A wire network of nine cells at flux 1/6 per square

· 1 2 ·
3 4 5 6
7 8 9 ·

Equal digits mark the unit squares of one cell, and thin wires follow the cells' outlines. With f = 1/6 flux quanta per square, bound the lowest eigenvalue λ of (−i d/ds − a)², where a is the vector potential along a wire and junctions are Kirchhoff. In a superconductor, λ sets the Little–Parks shift of Tc.

Bounds are rounded outwards (lower ones down, upper ones up). Percentages come from the printed bounds.

From the picture's lower left corner, the junctions are at A(2, 3), B(1, 2), C(2, 2), D(3, 2), E(0, 1), F(1, 1), G(2, 1), H(3, 1), I(1, 0), J(2, 0). A ring of length P whose flux is δ from an integer costs at least (2πδ/P)². Share out each wire's kinetic energy among rings:

cells enclosed | wires | P | flux | level | share | share×level ≥
1 | AB AC BC | 4 | 1/6 | π²/144 | 1/4 | 0.017
3 | BE BF EF | 4 | 1/6 | π²/144 | 1/4 | 0.017
6 | DH DH′ | 4 | 1/6 | π²/144 | 1/2 | 0.034
1, 2 | AB AD BC CD | 6 | 1/3 | π²/81 | 1/2 | 0.060
3, 7 | BE BF EI FI | 6 | 1/3 | π²/81 | 1/2 | 0.060
7, 8 | EF EI FG GJ IJ | 6 | 1/3 | π²/81 | 1/4 | 0.030
8, 9 | FG FI GH HJ IJ | 6 | 1/3 | π²/81 | 1/4 | 0.030
1, 3, 4 | AB AC BE CG EF FG | 8 | 1/2 | π²/64 | 1/4 | 0.038
2, 5, 6 | AC AD CG DH′ GH | 8 | 1/2 | π²/64 | 1/4 | 0.038
2, 5, 9 | AC AD CG DH GJ HJ | 8 | 1/2 | π²/64 | 1/4 | 0.038
4, 5, 8 | BC BF CD DH FI GH GJ IJ | 8 | 1/2 | π²/64 | 1/4 | 0.038
5, 6, 9 | CD CG DH′ GJ HJ | 8 | 1/2 | π²/64 | 1/4 | 0.038
7, 8, 9 | EF EI FG GH HJ IJ | 8 | 1/2 | π²/64 | 1/4 | 0.038

No wire's shares may exceed 1 in all, and each wire collects share×level from every ring through it. The phase θ is for later.

wire | cells beside it | ℓ | θ = 2πf∫x dy | share used | cost per probability
AB | 1 | 2 | −π/3 | 1 | 0.017 + 0.060 + 0.038 = 0.115
AC | 1, 2 | 1 | −2π/3 | 1 | 0.017 + 0.038 + 0.038 + 0.038 = 0.131
AD | 2 | 2 | −π | 1 | 0.060 + 0.038 + 0.038 = 0.136
BC | 1, 4 | 1 | 0 | 1 | 0.017 + 0.060 + 0.038 = 0.115
BE | 3 | 2 | 0 | 1 | 0.017 + 0.060 + 0.038 = 0.115
BF | 3, 4 | 1 | −π/3 | 1 | 0.017 + 0.060 + 0.038 = 0.115
CD | 2, 5 | 1 | 0 | 1 | 0.060 + 0.038 + 0.038 = 0.136
CG | 4, 5 | 1 | −2π/3 | 1 | 0.038 + 0.038 + 0.038 + 0.038 = 0.152
DH | 5, 6 | 1 | −π | 1 | 0.034 + 0.038 + 0.038 = 0.110
DH′ | 6 | 3 | −4π/3 | 1 | 0.034 + 0.038 + 0.038 = 0.110
EF | 3, 7 | 1 | 0 | 1 | 0.017 + 0.030 + 0.038 + 0.038 = 0.123
EI | 7 | 2 | 0 | 1 | 0.060 + 0.030 + 0.038 = 0.128
FG | 4, 8 | 1 | 0 | 1 | 0.030 + 0.030 + 0.038 + 0.038 = 0.136
FI | 7, 8 | 1 | −π/3 | 1 | 0.060 + 0.030 + 0.038 = 0.128
GH | 5, 9 | 1 | 0 | 1 | 0.030 + 0.038 + 0.038 + 0.038 = 0.144
GJ | 8, 9 | 1 | −2π/3 | 1 | 0.030 + 0.038 + 0.038 + 0.038 = 0.144
HJ | 9 | 2 | −π | 1 | 0.030 + 0.038 + 0.038 + 0.038 = 0.144
IJ | 8 | 1 | 0 | 1 | 0.030 + 0.030 + 0.038 + 0.038 = 0.136

The cheapest wire bounds the whole, so λ ≥ 0.110, set by DH and DH′. From above, London's trial state has constant modulus. If its phase winds (0, 0, 0, 0, 0, 0, 0, 0, 0) times around the cells, its loop currents 2πj obey Kirchhoff's equations, with lengths as resistances and winding − flux as the source:

4j₁ − j₂ − j₄ = −1/6
−j₁ + 4j₂ − j₅ = −1/6
4j₃ − j₄ − j₇ = −1/6
−j₁ − j₃ + 4j₄ − j₅ − j₈ = −1/6
−j₂ − j₄ + 4j₅ − j₆ − j₉ = −1/6
−j₅ + 4j₆ = −1/6
−j₃ + 4j₇ − j₈ = −1/6
−j₄ − j₇ + 4j₈ − j₉ = −1/6
−j₅ − j₈ + 4j₉ = −1/6

Thus j ≈ (−0.11263, −0.11047, −0.11116, −0.17339, −0.16257, −0.08231, −0.10459, −0.14052, −0.11744), and Σj×(right side) ≈ 0.1858. Times 4π², over the total length 25, this gives λ ≤ 0.2935. The windings (0, 0, 0, 1, 0, 0, 0, 0, 0) give the next-lowest value, 0.3236.

Solving on each wire gives an exact count. The levels below k² number Σ⌊kℓ/π⌋ plus the negative pivots of the Hermitian matrix with diagonal Σ cot kℓ and off-diagonals −Σexp(iθ)/sin kℓ.

Here every kℓ is below π, so only the pivots count.

k | pivots, A to J | count
0.4641 | 3.49, 5.05, 5.09, 2.97, 3.05, 4.12, 5.06, 1.12, 1.86, 0.0035 | 0
0.4642 | 3.49, 5.04, 5.09, 2.97, 3.05, 4.12, 5.05, 1.12, 1.86, −0.0027 | 1

The count gives 0.215388 ≤ λ ≤ 0.215482. The rings reach 51% of that upper bound, and London's exceeds it by 36%.

The three methods at this and other fields:

flux f | rings' bound, best shares | λ | London's bound | windings
1/16 | 0.0284 | 0.0408 to 0.0409 | 0.0413 | (0, 0, 0, 0, 0, 0, 0, 0, 0)
1/8 | 0.0919 | 0.157 to 0.158 | 0.166 | (0, 0, 0, 0, 0, 0, 0, 0, 0)
1/6 | 0.117 | 0.215388 to 0.215482 | 0.294 | (0, 0, 0, 0, 0, 0, 0, 0, 0)
3/16 | 0.113 | 0.237 to 0.238 | 0.334 | (0, 0, 0, 1, 0, 0, 0, 0, 0)
1/4 | 0.184 | 0.336 to 0.337 | 0.417 | (0, 0, 0, 1, 0, 0, 0, 0, 0)
3/8 | 0.202 | 0.441 to 0.442 | 0.595 | (1, 0, 0, 0, 1, 0, 0, 1, 0)
1/2 | 0.347 | 0.465 to 0.466 | 0.576 | (0, 1, 0, 1, 0, 1, 1, 0, 1)